The best order of 6 unequal inverse-square repellers in a quartic well

6 classical particles move on the x axis: 1 of kind A (charge q = 2, trap energy 0.5x⁴), 4 of kind B (charge q = 6, trap energy 1.5x⁴) and 1 of kind C (charge q = 9, trap energy 2.25x⁴). A pair at distance r adds qq′/r². Find the order in the ground state, and enclose its energy E₀.

Bounds, including the cost of other orders, are rounded outwards (lower ones down, upper ones up), and the closest rival's energy down and its slack up. Percentages come from the printed bounds.

In a fixed order each pair energy is convex in x′ − x, so it lies above its tangent at trial positions, a constant force 2qq′/r³. The particles then decouple. With G the net force on one from the others, minimizing qx⁴/4 − Gx gives E ≥ E_trial − Σ [qx⁴/4 − Gx + ¾(G⁴/q)^(1/3)] for that whole order. Take ABBBCB at −2.812, −1.962, −0.958, 0.062, 1.209, 2.363. For each later particle, a row gives the distance, the pair energy and the force on that particle.
A₁ | 0.85, 16.609, 39.08 | 1.854, 3.4911, 3.766 | 2.874, 1.4528, 1.011 | 4.021, 1.1133, 0.5537 | 5.175, 0.4481, 0.1732
B₂ | 1.004, 35.7137, 71.1429 | 2.024, 8.7878, 8.6836 | 3.171, 5.3703, 3.3872 | 4.325, 1.9246, 0.89
B₃ | 1.02, 34.6021, 67.8472 | 2.167, 11.4994, 10.6132 | 3.321, 3.2641, 1.9657
B₄ | 1.147, 41.0456, 71.5704 | 2.301, 6.7994, 5.9099
C₅ | 1.154, 40.5492, 70.2759
particle | G | qx³ | slack
A₁ | −44.5839 | −44.4709 | 0.000134
B₂ | −45.0237 | −45.3157 | 0.000616
B₃ | −5.5172 | −5.2753 | 0.00175
B₄ | 0.0615 | 0.0014 | 0.00623
C₅ | 15.8486 | 15.9046 | 3.97×10⁻⁵
B₆ | 79.2147 | 79.1667 | 1.15×10⁻⁵
The rows' pair energies sum to 23.1143 + 51.7964 + 49.3656 + 47.845 + 40.5492, and the trap adds 106.3287. The minimum for ABBBCB is therefore in [318.9904, 318.9992].

trial for ABBBCB | lower | upper | gap/E₀
equal spacing 1 from −2.8, matched to the equilibrium | 246 | 329 | 26%
equilibrium rounded to 0.1 | 263 | 321 | 18%
equilibrium rounded to 0.01 | 318.74 | 319.01 | 0.085%
equilibrium rounded to 0.001 | 318.9904 | 318.9992 | 0.0028%

The closest rival, ACBBBB, taken at −2.771, −1.794, −0.664, 0.355, 1.361, 2.38, has the unbalanced forces 0.084, −0.088, −0.099, 0.056, −0.004, 0.044, so it can't go below its energy less its slack, 319.181 − 0.002 = 319.179. Certifying all 15 orders (up to reflection) at their equilibria, in interval arithmetic, took 0.02 s.
rank | order | spacings | E, at least
1 | ABBBCB | 0.85, 1.00, 1.02, 1.15, 1.15 | 318.9990
2 | ACBBBB | 0.98, 1.13, 1.02, 1.01, 1.02 | 319.181
3 | ABCBBB | 0.85, 1.13, 1.15, 1.02, 1.02 | 319.232
4 | ABBCBB | 0.85, 1.01, 1.15, 1.14, 1.03 | 319.909
5 | ABBBBC | 0.85, 0.99, 1.01, 1.01, 1.13 | 322.16
6 | BBBACB | 1.01, 0.99, 0.76, 0.86, 1.14 | 324.56
7 | BACBBB | 0.77, 0.86, 1.14, 1.01, 1.02 | 325.26
8 | BBACBB | 1.01, 0.76, 0.86, 1.13, 1.02 | 325.64
9 | BBABCB | 1.01, 0.75, 0.75, 1.12, 1.14 | 325.65
10 | BABBCB | 0.76, 0.74, 1.01, 1.14, 1.15 | 325.93
11 | BABCBB | 0.76, 0.75, 1.13, 1.13, 1.02 | 326.71
12 | BBBBAC | 1.01, 0.99, 1.00, 0.75, 0.85 | 328.50
13 | BBBABC | 1.01, 0.98, 0.75, 0.75, 1.11 | 328.84
14 | BBABBC | 1.00, 0.74, 0.74, 0.99, 1.12 | 329.19
15 | BABBBC | 0.75, 0.74, 0.99, 1.00, 1.12 | 329.30
The first equilibrium's energy is at most 318.9991. So 318.9990 ≤ E₀ ≤ 318.9991, and the ground state is ABBBCB. Any inequivalent order costs at least 0.18 more, about 0.056% of E₀.